Certifying the spin gap of a C₁₂H₁₂ non-Kekulé diradical with one hexagon in the Hubbard model

The molecule is C₁₂H₁₂, with the SMILES [CH2]C(=C)c1ccc(C=C)c([CH2])c1. Its 12 carbons, numbered in that order, have one π orbital each, and the 12 bonds are 1–2–3, 4–5–6–7–8–9, 10–11, 2–4, 4–12, 7–10 and 10–12. The Hamiltonian is H = −t Σ hᵢⱼ + U Σ nᵢ↑nᵢ↓, where hᵢⱼ = Σσ (c†ᵢσ cⱼσ + h.c.) hops along a bond. Here t = 1 and U = 2, so energies are in units of t.

For 12 π electrons in this finite lattice model, E(S) is the lowest energy with total spin S. Which spin lies lowest, and by how much?

Bounds are rounded outwards (lower ones down, upper ones up). Gaps and ratios come from the rounded numbers.

The Hückel levels are ±2.3078, ±1.8303, ±1.2645, ±1.1360, ±0.6593 and 0 (twice), so 12 free electrons leave an open shell, with two in the two orbitals at 0. That level is spanned by |1⟩ − |3⟩ and |5⟩ − |7⟩ + |9⟩ + 2|11⟩ − |12⟩, which share no atom. Atoms 1, 3, 4, 6, 8 and 10 form one sublattice, against six in the other, so Lieb's theorem gives S = 0, but not the size of the gap. The table has the first four of the seven possible spins.

S | multiplets | free electrons | E(S) ≤ (Lanczos vector)
0 | 226,512 | −14.40 | −9.7140
1 | 382,239 | −14.40 | −9.6952
2 | 196,625 | −13.08 | −8.7892
3 | 44,044 | −10.81 | −7.2756

The trial states suggest Δ = E(1) − E(0) ≈ 0.0188, but a positive lower bound on Δ needs a lower bound on E(1) above −9.7140. We minimize ⟨H⟩ over moments for which ⟨A†B⟩ is a positive semidefinite matrix, and verify the dual solution in interval arithmetic. The sector enters as ⟨A†Z⟩ = 0 for Z = Σnᵢ − 12 and the total Sᶻ − S and S⁺, which annihilate a multiplet's top state. Moments are averaged over particle–hole conjugation and the symmetry (1↔3). Rung 0 draws A and B from 1, cᵢσ, nᵢ, nᵢ↑nᵢ↓, cᵢ↑cᵢ↓ and the spins Sᵢ, and each later rung adds a family, all together with adjoints, spin-rotated images and i ↔ j.

rung | added | moments | seconds | E(0) ≥ | E(1) ≥ | Δ ≥ | Δ ≤
0 | – | 265 and 469 | 0.4 | −14.3957 | −14.3957 | −4.6817 | 4.7005
1 | nᵢ↓cᵢ↑ on the 12 atoms | 346 and 636 | 0.6 | −10.3741 | −10.1333 | −0.4193 | 0.6789
2 | Sᶻᵢcⱼ↑ + S⁻ᵢcⱼ↓ on the 12 bonds | 643 and 1274 | 2.7 | −9.9879 | −9.8799 | −0.1659 | 0.2927
3 | Sᶻᵢcₖ↑ + S⁻ᵢcₖ↓ on the 16 pairs i, k two bonds apart | 1351 and 2762 | 16 | −9.8551 | −9.8102 | −0.0962 | 0.1599
4 | c†ⱼ↓cᵢ↑cᵢ↓ on the 12 bonds | 2023 and 4188 | 44 | −9.8478 | −9.8033 | −0.0893 | 0.1526

No rung proves Δ > 0: the last leaves 0.1081 between the bounds on E(1), which is 5.8 times the expected gap. The differences of each rung's two lower bounds, 0.2408, 0.1080, 0.0449 and 0.0445 from rung 1 on, are only estimates. At rung 2, a rotation-invariant mixture with only ⟨S²⟩ ≥ 2 has 643 moments and gives E(1) ≥ −9.9887, a loss of 0.1088. Keeping Sᶻ = 1 but dropping the condition on S⁺ gives −9.8803, a loss of 0.0004.

Some uncertified moments at rung 4, beside the symmetry-averaged trial states', are:

moment | S = 0, optimum | S = 0, trial | S = 1, optimum | S = 1, trial
⟨Sᶻ₁⟩ | 0.000 | 0.000 | 0.283 | 0.284
⟨Sᶻ₂⟩ | 0.000 | 0.000 | −0.058 | −0.062
⟨Sᶻ₄⟩ | 0.000 | 0.000 | −0.005 | −0.018
⟨Sᶻ₅⟩ | 0.000 | 0.000 | 0.057 | 0.067
⟨Sᶻ₆⟩ | 0.000 | 0.000 | −0.015 | −0.029
⟨Sᶻ₇⟩ | 0.000 | 0.000 | 0.066 | 0.074
⟨Sᶻ₈⟩ | 0.000 | 0.000 | −0.020 | −0.028
⟨Sᶻ₉⟩ | 0.000 | 0.000 | 0.073 | 0.069
⟨h₁₂⟩ | 1.205 | 1.211 | 1.204 | 1.219
⟨h₂₄⟩ | 0.725 | 0.708 | 0.716 | 0.677
⟨h₄₅⟩ | 1.094 | 1.109 | 1.103 | 1.120
⟨h₄,₁₂⟩ | 1.232 | 1.232 | 1.216 | 1.242
⟨h₅₆⟩ | 1.272 | 1.282 | 1.280 | 1.284
⟨h₆₇⟩ | 1.162 | 1.174 | 1.155 | 1.172
⟨h₇₈⟩ | 0.892 | 0.831 | 0.876 | 0.827
⟨h₇,₁₀⟩ | 0.938 | 0.955 | 0.950 | 0.970
electrons per orbital at −1.1360 | 1.919 | 1.918 | 1.917 | 1.921
electrons per orbital at −0.6593 | 1.857 | 1.873 | 1.847 | 1.883
electrons per orbital at 0.0000 | 1.000 | 1.000 | 1.000 | 1.000
electrons per orbital at 0.6593 | 0.143 | 0.127 | 0.153 | 0.117

For other values of U the first rungs give these lower bounds on Δ.

U | E(0) ≤ | E(1) ≤ | difference | rung 1 | rung 2
1 | −11.830 | −11.823 | 0.007 | −0.133 | −0.059
4 | −6.695 | −6.660 | 0.035 | −0.890 | −0.370
8 | −3.822 | −3.790 | 0.032 | −0.997 | −0.416
16 | −1.989 | −1.972 | 0.017 | −0.676 | −0.263